A two-dimensional donor with Rashba and Dresselhaus couplings, in an in-plane Zeeman field

In effective atomic units, H = ½p² + 0.75σ_xp_y − 1.25σ_yp_x − ½σ_x − 1/r, with Pauli matrices σ. The Rashba and Dresselhaus constants are 1 and −0.25, with x along [110]. Enclose E, the lowest level with odd parity under x → −x combined with σ_x, in the 2D continuum.

Bounds, including intermediate ones, are rounded outwards (lower ones down, upper ones up), and each ε up to which W ≥ 0 is proved is rounded down. Gaps and percentages come from the printed numbers.

Without the attraction, H₀ has the lowest band ½p² − √((0.75p_y − 0.5)² + (1.25p_x)²). At its minimum the spin makes an angle with the field whose cosine is 0.5, and the energy is E₀ = −1.25²/2 − 0.5²/2 = −0.90625. Below, a label (m, spin) stands for its normalized projection on the mirror sector, so that m = 0 with ↑ has the spinor (|↑⟩ − |↓⟩)/√2.

Absorbing the coupling into a matrix gauge field costs at most (0.5625 + 1.5625)/2, so the diamagnetic inequality gives E ≥ −2 − 1.0625 − 0.5 = −3.5625. Giving 0.305p² to the attraction puts its lowest level in this sector, n = 1/2, at −2/0.61. Then the band of H₀ − 0.305p² starts at −1.25²/0.78 − 0.39·0.5²/2 ≥ −2.052. Together, E ≥ −5.331. From above, the trial function e^(−λr) with n, m, spin = 1/2, 0, ↑ has ⟨H⟩ = 0.5λ² − 2λ + 0.5, and λ = 2 gives E ≤ −1.5.

To prove E ≥ ε, show that H − ε has no negative eigenvalue. For a share t of the kinetic energy, write H − ε = [t(p² + λ²)/2 − 1/r] + W. The bracket is diagonal in the Sturmians, which are Coulomb functions with the common exponent λ and ⟨1/r⟩ = 1. Its entries are tλn − 1, with n = radial nodes + |m| + ½, so only the first few are negative. If W ≥ 0, then W ≥ WP(PWP)⁻¹PW for any projector P (Aronszajn), and with P on a few Sturmians that leaves a finite matrix. For one function φ, with w = ⟨s, Wφ⟩ on each Sturmian s, the determinant changes sign, so that one negative eigenvalue is lifted, if ⟨φ, Wφ⟩ + Σw²/(tλn − 1) < 0. Sturmians left out of a table have w = 0.

Take t = 0.49, λ = 2.5 and ε = −3.13. Then the band of H₀ − 0.245p² starts at −1.25²/1.02 − 0.51·0.5²/2 ≥ −1.59562. That is at least ε + tλ²/2 = −1.59875, so W ≥ 0. For the single Sturmian φ with n, m, spin = 1/2, 0, ↑,
  Wφ = [0.6375/r + 0.005 + 0.75σ_xp_y − 1.25σ_yp_x − ½σ_x]φ.
The table has each operator's element between s and φ at λ = 1. By scaling, w is their sum with the weights 0.005/2.5 = 0.002, 0.75, −1.25 and −0.5/2.5 = −0.2, plus 0.6375 for s = φ.
s (n, m, spin) | overlap | σ_xp_y | σ_yp_x | σ_x | w | tλn − 1 | w²/(tλn − 1)
1/2, 0, ↑ | 1/2 | 0 | 0 | −1/2 | 0.7385 | −0.3875 | −1.407
3/2, 0, ↑ | −1/2 | 0 | 0 | 1/2 | −0.1010 | 0.8375 | 0.01218
3/2, 1, ↑ | 0 | −√2/4 | −√2/4 | 0 | 0.1768 | 0.8375 | 0.03732
3/2, 1, ↓ | 0 | √2/4 | −√2/4 | 0 | 0.7071 | 0.8375 | 0.5970
The last column and ⟨φ, Wφ⟩ = 0.7385 add up to −0.022 < 0. That lifts the bracket's only negative entry, so E ≥ −3.13.

A mixture φ = Σ c·s does better, at t = 0.41, λ = 2.5 and ε = −2.72. Then the band of H₀ − 0.205p² starts at −1.25²/1.18 − 0.59·0.5²/2 ≥ −1.39791. That covers ε + tλ²/2 = −1.43875. With ⟨X⟩ for ⟨s, Xφ⟩ at λ = 2.5,
  w = ⟨s, Wφ⟩ = 1.475·n·c − 0.405⟨1⟩ + 0.75⟨σ_xp_y⟩ − 1.25⟨σ_yp_x⟩ − 0.5⟨σ_x⟩.
s (n, m, spin) | c | ⟨1⟩ | ⟨σ_xp_y⟩ | ⟨σ_yp_x⟩ | ⟨σ_x⟩ | w | tλn − 1 | w²/(tλn − 1)
1/2, 0, ↑ | 20 | 4.000 | −1.061 | 3.182 | −4.000 | 10.36 | −0.4875 | −220.2
3/2, 0, ↑ | 0 | −3.600 | 0 | 0 | 3.600 | −0.3420 | 0.5375 | 0.22
3/2, 1, ↑ | −3 | −1.800 | −6.559 | −8.291 | −3.600 | 1.336 | 0.5375 | 3.321
3/2, 1, ↓ | −6 | −3.600 | 7.425 | −7.425 | −1.800 | 3.933 | 0.5375 | 28.78
5/2, 0, ↑ | −1 | −1.0000 | 1.0607 | −3.1820 | 1.0000 | 0.9905 | 1.5625 | 0.63
5/2, 1, ↑ | 0 | 1.039 | 0 | 0 | 2.078 | −1.460 | 1.5625 | 1.4
5/2, 1, ↓ | 0 | 2.078 | 0 | 0 | 1.039 | −1.361 | 1.5625 | 1.2
5/2, 2, ↑ | 0 | 0 | −5.196 | −5.196 | 1.000 | 2.098 | 1.5625 | 2.817
5/2, 2, ↓ | 1 | 1.000 | −2.598 | 2.598 | 0 | −1.914 | 1.5625 | 2.345
7/2, 0, ↑ | 0 | 0.6000 | 0 | 0 | −0.6000 | 0.05700 | 2.5875 | 0.0013
7/2, 1, ↑ | 0 | 0 | 0.5125 | 1.220 | 0 | −1.141 | 2.5875 | 0.50
7/2, 1, ↓ | 0 | 0 | −0.8660 | 0.8660 | 0 | −1.732 | 2.5875 | 1.2
7/2, 2, ↑ | 0 | 0 | 0 | 0 | −0.4472 | 0.2236 | 2.5875 | 0.019
7/2, 2, ↓ | 0 | −0.4472 | 0 | 0 | 0 | 0.1811 | 2.5875 | 0.013
7/2, 3, ↑ | 0 | 0 | 1.3693 | 1.3693 | 0 | −0.6847 | 2.5875 | 0.18
Here Σ cw = 176.7 and the last column sums to −177.6. Their total is negative, so E ≥ −2.72.

Now P takes all Sturmians with n ≤ N. The upper bound is Rayleigh–Ritz's in the same shells, with its own λ, and both are checked in interval arithmetic.
N | functions | λ | t | lower | upper | gap/binding | seconds, given λ
1/2 | 1 | 2.5 | 0.49 | −3.13 | −1.5 | 0.92 | 0.01
3/2 | 4 | 2.4 | 0.44 | −2.734 | −2.57 | 0.093 | 0.009
5/2 | 9 | 2.4 | 0.429 | −2.6793 | −2.662 | 0.0098 | 0.01
9/2 | 25 | 2.4 | 0.428 | −2.674105 | −2.67394 | 9.3e-5 | 0.01
13/2 | 49 | 2.4 | 0.428 | −2.6740575 | −2.6740559 | 9.1e-7 | 0.02
The binding energy obeys 1.7678059 ≤ E₀ − E ≤ 1.7678075, and relative gaps use its lower end. The earlier lower bounds fall short of the best upper one by 50% (diamagnetic inequality), 150% (shared kinetic energy), 26% (one-function projection) and 2.6% (mixture).

Perturbation theory from −2 adds 0.5 at first order, and −1.0625 (|m| = 1) at second order. Its total, −2.563, is above the best upper bound by 6.3% of the binding energy.

Keeping only the lowest angular momenta, at N = 9/2 and the same λ, with t searched afresh:
max abs(m) | its weight in ψ at N = 13/2 (uncertified) | lower | upper
0 | 0.6901 | −3.09 | −1.4
1 | 0.2927 | −2.710 | −2.616
2 | 0.0158 | −2.6759 | −2.6698
3 | 0.0013 | −2.67424 | −2.67361

At N = 9/2 and λ = 2.4, a small t leaves more Sturmians with tλn < 1, and a large t makes W ≥ 0 fail sooner:
t | 1/(tλ) | W ≥ 0 is proved up to ε = | lower
0.04 | 10.4 | −1.050 | none found
0.1 | 4.17 | −1.269 | −2.6770
0.2 | 2.08 | −1.653 | −2.67449
0.428 | 0.974 | −2.670 | −2.674105
0.71 | 0.587 | −4.776 | −4.78

The best Ritz function's moments (uncertified), with the first trial's in brackets, are ⟨1/r⟩ ≈ 3.82 (4.00), ⟨r⟩ ≈ 0.532 (0.500), ⟨σ_xp_y⟩ ≈ −0.420 (0), ⟨σ_yp_x⟩ ≈ 1.35 (0) and ⟨σ_x⟩ ≈ −0.467 (−1.00).

Other levels, bounded the same way:
sector | level | lower | upper | level − E ≥ | ≤
even mirror parity | 1 | −3.3287 | −3.3285 | −0.6547 | −0.6544

The sector's lowest level of H + gσ_x is concave in g, and its slope is the mean ⟨σ_x⟩. So the chords between lower bounds at ±g and E ≤ −2.6740559 enclose that mean.
g | lower at g | lower at −g | mean ≥ | ≤
0.1 | −2.7233354 | −2.6301141 | −0.493 | −0.439
0.01 | −2.6787551 | −2.6694133 | −0.4700 | −0.4642
0.002 | −2.6749929 | −2.6731244 | −0.4685 | −0.4657